How low can the lattice energy of rigid-ion AgGaS₂ be, over all crystal structures?

Ions are modelled as classical hard spheres with central point charges: Ag⁺ of radius 1.15 Å, Ga³⁺ of radius 0.6 Å and S²⁻ of radius 1.85 Å. Two ions that don't overlap have the energy Z_i Z_j/r, with r in Å, so the unit is e²/(4πε₀ Å), about 14.4 eV. The radii only define a model, which needn't reproduce a real compound. Bound E₀, the infimum of the Ewald energy per formula unit over all periodic arrangements with the composition AgGaS₂, at any density and with any cell.

Bounds are rounded outwards (lower ones down, upper ones up), and the separate crystals' energies up. Gaps come from the printed bounds, as does the final percentage saved, which is rounded up.

Onsager spreads each charge over its ion's surface. By Newton's theorem no pair energy changes, and the total with the self-energies Z²/(2R) is a nonnegative field energy. So E₀ ≥ −(1/1.15 + 9/0.6 + 8/1.85)/2 ≈ −(0.8696 + 15 + 4.3243)/2 ≥ −10.10. Shells of like sign may overlap, since that only lowers their repulsion. So the cations' shells can grow by δ if the anions' shrink by δ. The best δ solves 1/(1.15 + δ)² + 9/(0.6 + δ)² = 8/(1.85 − δ)², and δ = 0.68 gives E₀ ≥ −(1/1.83 + 9/1.28 + 8/1.17)/2 ≈ −(0.5464 + 7.0313 + 6.8376)/2 ≥ −7.21.

The contact distances are Ag–Ag 2.3, Ag–Ga 1.75, Ag–S 3, Ga–Ga 1.2, Ga–S 2.45, S–S 3.7, and the radius ratios are 0.62 and 0.32. Each structure type (or its antitype) below has its free parameters tuned within a range and is shrunk until ions touch. Only the nearest shells are listed.
type | S around Ag | S around Ga | touching, to 0.5% | volume (Å³) | E, at most
chalcopyrite (c/a = 1.96) | 4 at 3.01, 4 at 4.76 | 4 at 2.45, 4 at 5.07 | Ag–S, Ga–S | 121 | −5.626
α-NaFeO₂ (c/a = 5.87) | 6 at 3.01, 6 at 4.78 | 6 at 2.62, 6 at 4.54 | Ag–S, S–S | 86.4 | −5.594
γ-LiFeO₂ (c/a = 1.83) | 6 at 3.00, 8 at 4.89 | 2 at 2.46, 4 at 3.00 | Ag–S, Ga–S, S–S | 97.4 | −5.445
The first is I-42d with a = 6.271 and c/a = 1.963, Ag at (0, 0, 0), Ga at (0, 0, 1/2), S at (0.327, 1/4, 1/8). Separate crystals, (1/2) Ag₂S (fluorite type, −1.679 each) + (1/2) Ga₂S₃ (corundum type, −9.589 each), give −5.634, which is lower.
The chalcopyrite type lies 1.584 above the better smearing bound. No shells overlap in it, so all of that is field energy.

More generally, replace each pair energy by a smooth h_ij(r) that is no larger beyond contact. If the matrix of Fourier transforms ĥ_ij(k) is positive semidefinite, the sum of h over all pairs and self-pairs is a sum of squares over k, so E₀ ≥ −[h_AgAg(0) + h_GaGa(0) + 2h_SS(0)]/2. A semidefinite program takes h_ij as a Gaussian-smoothed pair energy plus a polynomial in r² times a Gaussian, and interval arithmetic verifies it. Its dual is the relaxed optimum, a set of neighbour shells (uncertified, and counted only above 0.02 neighbours) that no crystal need have. Gaps are relative to the best lattice energy found.
method | S touching Ag | S touching Ga | h_AgAg(0), h_GaGa(0), h_SS(0) | lower bound | gap | seconds (per Gaussian width)
ionic radii | – | – | 0.870, 15.000, 2.162 | −10.10 | 79% | –
shifted radii | – | – | 0.546, 7.031, 3.419 | −7.21 | 28% | –
degree 3 | 2.24 | 7.46 | 0.4469, 5.3171, 3.4403 | −6.323 | 12% | 2.2
degree 7 | 2.06 | 6.6 | 0.442, 5.222, 3.294 | −6.126 | 8.7% | 3.5
degree 15 | 1.96 | 6.48 | 0.4357, 5.1739, 3.2983 | −6.104 | 8.3% | 4.0
degree 23 | 1.95 | 6.48 | 0.436, 5.173, 3.298 | −6.103 | 8.3% | 7.5
So −6.103 ≤ E₀ ≤ −5.634.

nearest shells | relaxed optimum | chalcopyrite type
Ag around Ag | 7.7 at 4.96, 4.59 at 7.80 | 4 at 4.39, 4 at 6.27
Ga around Ag | 1.41 at 4.41, 4.12 at 7.21 | 8 at 4.39–4.43, 2 at 6.15
S around Ag | 1.95 at 3.00, 3.16 at 5.12 | 4 at 3.01, 4 at 4.76
Ga around Ga | 11.2 at 3.88, 3.15 at 4.75 | 4 at 4.39, 4 at 6.27
S around Ga | 6.48 at 2.45, 15.5 at 4.53 | 4 at 2.45, 4 at 5.07
S around S | 12.8 at 3.70, 9.24 at 5.58 | 2 at 3.81, 4 at 4.09
Without the hard cores between like charges, the bound falls to −6.433, and the optimum has S–S pairs at 3.07.

So forming AgGaS₂ from the separate crystals above can save at most 8.4% of their lattice energy.